Which solvable potential comes closest to a Cornell potential with a Gaussian contact term for bottomonium?

In the continuum in three dimensions, H = −0.2∇² + V(r), in GeV and GeV⁻¹, for two quarks of mass 5, with V(r) = −0.5/r + 0.18r + 0.2e^(−r²). With n radial nodes, bound the levels (n = 0, ℓ = 3), (n = 1, ℓ = 2), (n = 2, ℓ = 1) and (n = 3, ℓ = 0) by pointwise comparison with solvable potentials. Errors, in brackets, are relative to the kinetic energy.

Bounds are rounded outwards (lower ones down, upper ones up). Errors and the gap come from the printed numbers.

Let U be V plus the centrifugal term. If U − W ≥ c everywhere, min–max puts each level above c plus W's level, and U − W ≤ c puts it below. Each c is proved in interval arithmetic, for rounded parameters. Only some of the forms tried are listed. On each side the last is the best, leaving aside any that barely improves on a simpler one. Errors are measured from the middle of the node count's interval.

For n = 0, ℓ = 3, U = −0.5/r + 0.18r + 0.2e^(−r²) + 2.4/r², and a validated node count gives 0.78179 < E < 0.78180, with a kinetic energy near 0.370.
- The Coulomb form, W = 0.2[s(s − 1)/r² − b/r], has the level 0.2[−b²/(2n + 2s)²]. With s = 4 and b = 10.7: W = 2.4/r² − 2.14/r and U − W ≥ 1.0866, tightest at r ≈ 3.0. Adding 0.2[−(10.7/8)²] ≈ −0.3578 gives E ≥ 0.728 (15%).
- The Pöschl–Teller form, W = 0.2[α²s(s − 1)/sinh²(αr) − α²b(b + 1) sech²(αr)], has the level 0.2[−α²(b − s − 2n)²] if b > s + 2n. With α = 0.19, s = 3.56 and b = 13.1: W = 0.065800192/sinh²(0.19r) − 1.3336062 sech²(0.19r) and U − W ≥ 1.43599, tightest at r ≈ 2.3 and 3.9. Adding 0.2[−(0.19·9.54)²] ≈ −0.65710 gives E ≥ 0.7788 (0.81%).
- From below, the search found no gain from moving s away from 4 in the Coulomb form.
- The oscillator form, W = 0.2[s(s − 1)/r² + b²r²], has the level 0.2[b(4n + 2s + 1)]. With s = 4 and b = 0.414: W = 2.4/r² + 0.0342792r² and U − W ≤ 0.0692, tightest at r ≈ 3.3. Adding 0.2[0.414·9] ≈ 0.7452 gives E ≤ 0.815 (9.0%).
- The trigonometric Rosen–Morse form, W = 0.2[s(s − 1)α²/sin²(αr) − bα cot(αr)], has the level 0.2[−b²/(2n + 2s)² + α²(n + s)²] inside a wall at π/α. With α = 0.31, s = 4.79 and b = 10.3: W = 0.348921802/sin²(0.31r) − 0.6386 cot(0.31r) and U − W ≤ 0.57469, tightest at r ≈ 2.1 and 3.8. Adding 0.2[1.4849² − (10.3/9.58)²] ≈ 0.20979 gives E ≤ 0.7845 (0.73%).
- From above, the search found no gain from moving s away from 4 in the oscillator form.
The gap is 1.5%. This is how far the two best curves lie from U:
r | 1.7 | 2.3 | 3.2 | 4.1 | 5.1
probability inside r | 2% | 14% | 52% | 85% | 98%
Pöschl–Teller, below | 0.01185 | 0.00004 | 0.00135 | 0.00036 | 0.01144
trigonometric Rosen–Morse, above | 0.00320 | 0.00043 | 0.00118 | 0.00073 | 0.01793

For n = 1, ℓ = 2, U = −0.5/r + 0.18r + 0.2e^(−r²) + 1.2/r², and a validated node count gives 0.88787 < E < 0.88788, with a kinetic energy near 0.403.
- Coulomb, with s = 3 and b = 10.6: W = 1.2/r² − 2.12/r and U − W ≥ 1.08, tightest at r ≈ 3.0. Adding 0.2[−(10.6/8)²] ≈ −0.3511 gives E ≥ 0.728 (40%).
- Pöschl–Teller, with α = 0.21, s = 2.68 and b = 12: W = 0.039711168/sinh²(0.21r) − 1.37592 sech²(0.21r) and U − W ≥ 1.35178, tightest at r ≈ 1.5 and 4.4. Adding 0.2[−(0.21·7.32)²] ≈ −0.47260 gives E ≥ 0.8791 (2.2%).
- Oscillator, with s = 3 and b = 0.374: W = 1.2/r² + 0.0279752r² and U − W ≤ 0.1485, tightest at r ≈ 3.8. Adding 0.2[0.374·11] ≈ 0.8228 gives E ≤ 0.972 (21%).
- Trigonometric Rosen–Morse, with α = 0.32, s = 3.83 and b = 9.45: W = 0.221980672/sin²(0.32r) − 0.6048 cot(0.32r) and U − W ≤ 0.6119, tightest at r ≈ 1.5 and 4.5. Adding 0.2[1.5456² − (9.45/9.66)²] ≈ 0.2864 gives E ≤ 0.899 (2.8%).

For n = 2, ℓ = 1, U = −0.5/r + 0.18r + 0.2e^(−r²) + 0.4/r², and a validated node count gives 0.9899 < E < 0.9900, with a kinetic energy near 0.443.
- Coulomb, with s = 2 and b = 10.7: W = 0.4/r² − 2.14/r and U − W ≥ 1.0866, tightest at r ≈ 3.0. Adding 0.2[−(10.7/8)²] ≈ −0.3578 gives E ≥ 0.728 (59%).
- Pöschl–Teller, with α = 0.21, s = 1.63 and b = 12.6: W = 0.009057258/sinh²(0.21r) − 1.5113952 sech²(0.21r) and U − W ≥ 1.3971, tightest at r ≈ 0.93 and 4.9. Adding 0.2[−(0.21·6.97)²] ≈ −0.4285 gives E ≥ 0.968 (5.0%).
- Oscillator, with s = 2 and b = 0.344: W = 0.4/r² + 0.0236672r² and U − W ≤ 0.2203, tightest at r ≈ 4.4. Adding 0.2[0.344·13] ≈ 0.8944 gives E ≤ 1.115 (28%).
- Trigonometric Rosen–Morse, with α = 0.34, s = 2.75 and b = 7.7: W = 0.111265/sin²(0.34r) − 0.5236 cot(0.34r) and U − W ≤ 0.6349, tightest at r ≈ 1.1 and 5.1. Adding 0.2[1.615² − (7.7/9.5)²] ≈ 0.3903 gives E ≤ 1.026 (8.1%).

For n = 3, ℓ = 0, U = −0.5/r + 0.18r + 0.2e^(−r²), and a validated node count gives 1.0705 < E < 1.0706, with a kinetic energy near 0.493.
- Coulomb, with s = 1 and b = 10.6: W = −2.12/r and U − W ≥ 1.08, tightest at r ≈ 3.0. Adding 0.2[−(10.6/8)²] ≈ −0.3511 gives E ≥ 0.728 (69%).
- Pöschl–Teller, with α = 0.34, s = 0.58 and b = 9.11: W = −0.005632032/sinh²(0.34r) − 2.129400552 sech²(0.34r) and U − W ≥ 1.0623, tightest at r ≈ 0.19 and 4.7. Adding 0.2[−(0.34·2.53)²] ≈ −0.1480 gives E ≥ 0.914 (32%).
- Oscillator, with s = 1 and b = 0.322: W = 0.0207368r² and U − W ≤ 0.2822, tightest at r ≈ 4.9. Adding 0.2[0.322·15] ≈ 0.9660 gives E ≤ 1.249 (36%).
- Trigonometric Rosen–Morse, with α = 0.38, s = 1.47 and b = 4.97: W = 0.019953192/sin²(0.38r) − 0.37772 cot(0.38r) and U − W ≤ 0.6569, tightest at r ≈ 0.55 and 5.4. Adding 0.2[1.6986² − (4.97/8.94)²] ≈ 0.5152 gives E ≤ 1.173 (21%).

By these comparisons, the step from (n = 0, ℓ = 3) up to (n = 1, ℓ = 2) is between 0.094 and 0.121, which proves their order.